Bazley's bounds for two electrons on a 3-sphere

Two electrons on the surface of a 3-sphere in ℝ⁴ have H = −½(∇₁² + ∇₂²) + V, with V = 0.5/r along the chord r, for unit radius. For a radius of 0.5 bohr the energy is E/0.25 hartree. E is the third level of symmetry ¹S, whose states are functions of r alone.

Bounds are rounded outwards (lower ones down, upper ones up). Gaps and other percentages come from the printed numbers.

Write the state as f(r) times the free state with orbital momenta 0 and 0. On f, H = K + V, and means ⟨…⟩ have the weight r²(4 − r²)^(1/2) on [0, 2]. Here Krᵏ = ¼k(k + 4) rᵏ − k(k + 1) rᵏ⁻², so Kr² = −6 + 3r² and Kr⁴ = −20r² + 8r⁴. ⟨Krᵏ⟩ = 0 and ⟨r⟩ = μ = (64/15)/π ≈ 1.358122 give ⟨r²⟩ = 2, ⟨r³⟩ = (16/7)μ, ⟨r⁴⟩ = 5, ⟨r⁵⟩ = (128/21)μ, ⟨r⁶⟩ = 14, ⟨r⁷⟩ = (4096/231)μ, ⟨r⁸⟩ = 42 and ⟨r⁹⟩ = (163840/3003)μ.

K has eigenfunctions f₀ = 1, f₁ = 1 − (1/2)r² and f₂ = 1 − (4/3)r² + (1/3)r⁴, at 0, 3 and 8, and ⟨f₁²⟩ = ⟨1 − r² + (1/4)r⁴⟩ = 1 − 2 + 5/4 = 1/4 and ⟨f₂²⟩ = ⟨1 − (8/3)r² + (22/9)r⁴ − (8/9)r⁶ + (1/9)r⁸⟩ = 1 − 16/3 + 110/9 − 112/9 + 14/3 = 1/9. If P projects on the first n, Schwarz's inequality gives Bazley's V ≥ P(PV⁻¹P)⁻¹P. K plus this smaller operator is an n × n matrix with all other levels untouched, so its levels are lower bounds. V⁻¹ = r/0.5 needs
⟨f₀|r|f₀⟩ = ⟨r⟩ = μ
⟨f₀|r|f₁⟩ = ⟨r − (1/2)r³⟩ = μ − (8/7)μ = −(1/7)μ
⟨f₁|r|f₁⟩ = ⟨r − r³ + (1/4)r⁵⟩ = μ − (16/7)μ + (32/21)μ = (5/21)μ
⟨f₀|r|f₂⟩ = ⟨r − (4/3)r³ + (1/3)r⁵⟩ = μ − (64/21)μ + (128/63)μ = −(1/63)μ
⟨f₁|r|f₂⟩ = ⟨r − (11/6)r³ + r⁵ − (1/6)r⁷⟩ = μ − (88/21)μ + (128/21)μ − (2048/693)μ = −(5/99)μ
⟨f₂|r|f₂⟩ = ⟨r − (8/3)r³ + (22/9)r⁵ − (8/9)r⁷ + (1/9)r⁹⟩ = μ − (128/21)μ + (2816/189)μ − (32768/2079)μ + (163840/27027)μ = (15/143)μ.
Normalized, V⁻¹ ≈ [[2.716, −0.7761, −0.1293], [−0.7761, 2.587, −0.8231], [−0.1293, −0.8231, 2.564]], which is inverted before rounding.
For n = 3, inverting and adding K gives [[0.4129, 0.1453, 0.0675], [0.1453, 3.4817, 0.1619], [0.0675, 0.1619, 8.4454]], with third eigenvalue 8.451 < 15, so E ≥ 8.451.

Rayleigh–Ritz in the same functions gives upper bounds. Here are the bounds on E, with gaps relative to V's shift of this level, about 0.593.
n | lower | upper | gap
3 | 8.451 | 8.612 | 27%
4 | 8.522 | 8.598 | 13%
8 | 8.576 | 8.594 | 3.0%
16 | 8.5888 | 8.5932 | 0.74%
32 | 8.5919 | 8.5931 | 0.20%
The last step divides the gap by 0.74/0.20 ≈ 3.7 ≈ 2^1.9, and 97% of the rest is the lower bound's, measured from the middle of the final enclosure. Even functions miss the cusp f′(0)/f(0) = 1/4. Inner projections and Rayleigh–Ritz on 8 powers of r, odd ones included (30 ms), give 8.59306157318 ≤ E ≤ 8.59306157377.